Hydrogen in a spherical cavity with a screening cloud: local-energy bounds

In atomic units, H = −½∇² − 1/r + 0.25 − (1/432)r² acts in the 3D continuum region r < 6, with ψ = 0 at r = 6. The terms after the first two are the potential of a uniform cloud of charge −1 that fills the ball. Bound E, the lowest level with ℓ = 0, from both sides. Levels are counted within that sector.

Bounds, including intermediate ones, are rounded outwards (lower ones down, upper ones up). Gaps and shortfalls come from the printed numbers.

The terms 0.25 − (1/432)r² are at least 1/6. Removing the wall at r = 6 lowers every level, to the Coulomb level n = 1, so E ≥ −1²/(2·1²) + 1/6 ≥ −0.3334. The tangent 1/r ≤ (1/8)/r² + 2 turns the empty cavity's Bessel order 1/2 into 0. That function's first positive zero exceeds 2.404, so E ≥ 2.404²/72 − 2 + 1/6 ≥ −1.754.

Put r = 6x and write the radial function as f(x). On 0 < x < 1,
  Hf = [−x f″ − 2f′ − (12 − 18x + 6x³)f]/(72x).
The boundary condition is f(1) = 0. If f > 0 inside, E lies between the extremes of the local energy e = Hf/f (Barta). For e to stay finite, f needs f′(0) = −6f(0) (the cusp) and f″(1) = −2f′(1).

For f = a₀ + a₁x + a₂x² + a₃x³ that means 6a₀ + a₁ = 0, a₀ + a₁ + a₂ + a₃ = 0 and a₁ + 3a₂ + 6a₃ = 0, so f = 1 − 6x + 8x² − 3x³ = (1 − x)(1 − 5x + 3x²). It has a zero between 0 and 1/2, since f(1/2) = −3/8, and gives no bound.

Degree 8 allows:
  f = (1 − x)(36 − 180x + 457x² − 731x³ + 769x⁴ − 516x⁵ + 200x⁶ − 34x⁷) = 36 − 216x + 637x² − 1188x³ + 1500x⁴ − 1285x⁵ + 716x⁶ − 234x⁷ + 34x⁸,
  f′ = −216 + 1274x − 3564x² + 6000x³ − 6425x⁴ + 4296x⁵ − 1638x⁶ + 272x⁷,
  f″ = 1274 − 7128x + 18000x² − 25700x³ + 21480x⁴ − 9828x⁵ + 1904x⁶,
  72x·Hf = −582x + 2724x² − 4494x³ + 462x⁴ + 8526x⁵ − 11490x⁶ + 4248x⁷ + 3090x⁸ − 3684x⁹ + 1404x¹⁰ − 204x¹¹,
  e = (−97 + 357x − 392x² − 315x³ + 1106x⁴ − 809x⁵ − 101x⁶ + 414x⁷ − 200x⁸ + 34x⁹)/(432 − 2160x + 5484x² − 8772x³ + 9228x⁴ − 6192x⁵ + 2400x⁶ − 408x⁷).
Expand both polynomials in x^j(1 − x)^(9 − j):
j | numerator | denominator | ratio
0 | −97 | 432 | −0.2245
1 | −516 | 1728 | −0.2986
2 | −1028 | 3756 | −0.2737
3 | −1211 | 5424 | −0.2233
4 | −1246 | 5232 | −0.2381
5 | −956 | 3540 | −0.2701
6 | −453 | 1740 | −0.2603
7 | −136 | 576 | −0.2361
8 | −32 | 120 | −0.2667
9 | −3 | 12 | −0.2500
The denominators are positive, so f has no other zero and e is a weighted mean of the ratios. Rows 1 and 3, rounded outwards, prove −0.2987 ≤ E ≤ −0.2232. Subdivision sharpens that to −0.2624 ≤ E ≤ −0.2245, with e least near x = 0.25.

The next level in the sector is Δ ≈ 0.489 higher. Polynomials fitted to flatten e about a numerical solution's energy, checked exactly, give:
degree | lower | upper | gap/Δ | seconds
5 | −0.51 | 0.21 | 1.5 | 0.008
7 | −0.277 | −0.222 | 0.11 | 0.01
9 | −0.2571 | −0.2550 | 0.0043 | 0.01
11 | −0.256101 | −0.256058 | 8.8e-5 | 0.02
14 | −0.256079453 | −0.256079419 | 7.0e-8 | 0.03

At E ≈ −0.2561 the eigenfunction's series begins 1 − 6x + 18.1x² − 36.3x³ + 54.4x⁴ − 64.6x⁵, and f/36 begins 1 − 6x + 17.7x² − 33x³ + 41.7x⁴ − 35.7x⁵. The printed f of degree 8 has ⟨r⟩ ≈ 1.504, against 1.505 for the eigenfunction (both uncertified). Its bounds are 0.078 Δ apart, while its mean energy is only 3.2e-5 Δ above E (from unrounded values). The comparison bounds fall short of the best upper bound by 0.16 Δ (free atom) and 3.1 Δ (inverse-square tangent).

Local-energy bounds on the lowest level at four values of ℓ:
ℓ | lower | upper
0 | −0.25608 | −0.25607
1 | 0.16959 | 0.16960
2 | 0.39674 | 0.39675
3 | 0.63262 | 0.63263
So E lies below every level of ℓ = 1, 2 and 3.